Lower bounds from spin-reflection positivity for a 12-site piece of the square lattice in the Hubbard model

The sites, with one orbital each, lie on a square grid:

 1   2       3   4
 5   6   7   8   9
    10  11  12

The 15 nearest-neighbour bonds are 1–2, 3–4, 5–6–7–8–9, 10–11–12, 1–5, 2–6, 3–8, 4–9, 6–10, 7–11 and 8–12. The Hamiltonian is H = −t Σ hᵢⱼ + U Σ nᵢ↑nᵢ↓, where hᵢⱼ = Σσ (c†ᵢσ cⱼσ + h.c.) hops along a bond. Here t = 1 and U = 6, so energies are in units of t.

E(M) is the lowest energy of this finite lattice model with 12 electrons and Sᶻ = M, that is, with total spin at least M. We certify these energies and the spin gap.

Bounds are rounded outwards (lower ones down, upper ones up), unless marked ≈. Differences and percentages come from the printed numbers.

Sites 2, 3, 5, 7, 9, 10 and 12 form one sublattice, against five in the other, and we start from half the difference, M = 1. Exchange particles and holes for the down spins, with a sign on one sublattice. A state becomes a 792×792 matrix W, indexed by the occupations a of seven up electrons and b of seven down holes. H acts as L(W) = TW + WT + D∘W, where T is the spinless hopping, ∘ multiplies entries, and D(a, b) = 42 − 6a·b. The cross term is minus a Gram matrix.

Replacing a Hermitian W by |W| can't raise that term and changes no other, so some lowest state has W₀ ⪰ 0 (Lieb). If W ≻ 0 and L(W) ⪰ eW, then E(1) tr(W₀W) = tr(W₀L(W)) ≥ e tr(W₀W). This matrix form of Barta's bound needs only 792×792 factorizations for 627,264 amplitudes. The one-electron levels are ±2.739, ±2.136, ±1.544, ±0.662, ±0.334 and 0 (twice). W = 1 has L(W) = 2T, so the lowest seven give e ≈ 2×(−7.415) = −14.830. The best determinant found gives −4.64202 and a converged Lanczos vector −5.50660. Errors below are measured from the latter, as shares of the correlation energy between the two, 0.86458.

The matrix exp(−βT) is a projected spin-density-wave state, and multiplying its entries by exp(−gD), a Gutzwiller factor, keeps it positive. With tr W² = 1 and δ = 10⁻⁷ added to the diagonal, the largest e and the Rayleigh quotient bracket E(1) (a dash is below −100):

β | g = 0 | g = 0.05 | g = 0.1 | g = 0.2 | g = 0.3
0.15 | [−9.6, −3.5] | [−10.7, −2.8] | [−11.6, −2.2] | [−13.0, −1.3] | [−13.8, −0.7]
0.3 | [−9.4, −4.77] | [−7.9, −4.4] | [−9.2, −3.7] | [−11.3, −2.4] | [−12.8, −1.4]
0.4 | [−25, −4.72] | [−7.2, −4.87] | [−8.0, −4.4] | [−10.5, −3.0] | [−12.2, −1.8]
0.7 | [–, −3.2] | [−23, −4.71] | [−7.1, −5.14] | [−8.7, −4.1] | [−10.9, −2.6]
1.5 | [–, −0.3] | [−49, −2.9] | [−18, −4.55] | [−8.9, −4.84] | [−10.2, −3.4]
3 | [–, 1.2] | [−63, −1.7] | [−27, −3.7] | [−13.9, −4.68] | [−12.2, −3.6]

The best lower bound here, at β = 0.7 and g = 0.1, errs by 184%, and the best upper bound, at the same point, by 42%. Lanczos vectors grown from W = 1 needn't be positive, so δ is tuned for their lower bounds.

steps | least eigenvalue of W | δ | E(1) ≥ | error | E(1) ≤ | error
4 | −0.007 | 0.03 | −7.79 | 264% | −4.834 | 78%
8 | −0.006 | 0.03 | −7.80 | 265% | −5.278 | 26%
12 | −0.008 | 0.1 | −10.53 | 581% | −5.409 | 11%
16 | −0.008 | 0.03 | −11.38 | 679% | −5.481 | 3.0%
24 | −4×10⁻⁴ | 0.003 | −9.01 | 405% | −5.50572 | 0.10%
32 | −9×10⁻⁵ | 0.001 | −7.42 | 221% | −5.50658 | 0.0023%

After 121 Lanczos steps, W's eigenvalues begin 0.617, 0.254, 0.254, 0.194 and 0.176. With δ = 10⁻⁹ it proves −5.50662 ≤ E(1) ≤ −5.50660, in 6.0 s. Other sectors go the same way.

M | size of W | free electrons | E(M) ≥ | E(M) ≤ | E(M) − E(M − 1)
0 | 924 | −14.830 | −5.5067 | −5.5066 | –
1 | 792 | −14.830 | −5.5067 | −5.5066 | [−0.0001, 0.0001]
2 | 495 | −14.162 | −5.0757 | −5.0756 | [0.4309, 0.4311]
3 | 220 | −12.838 | −4.4683 | −4.4682 | [0.6073, 0.6075]
4 | 66 | −9.750 | −3.4413 | −3.4411 | [1.0269, 1.0272]
5 | 12 | −5.478 | −1.9050 | −1.9049 | [1.5361, 1.5364]
6 | 1 | 0.000 | 0.0000 | 0.0000 | [1.9049, 1.9050]

So E(1) belongs to a triplet, no state lies more than 0.0001 below it, and the lowest state of higher spin is 0.4309 to 0.4311 above it, against 0.668 for free electrons.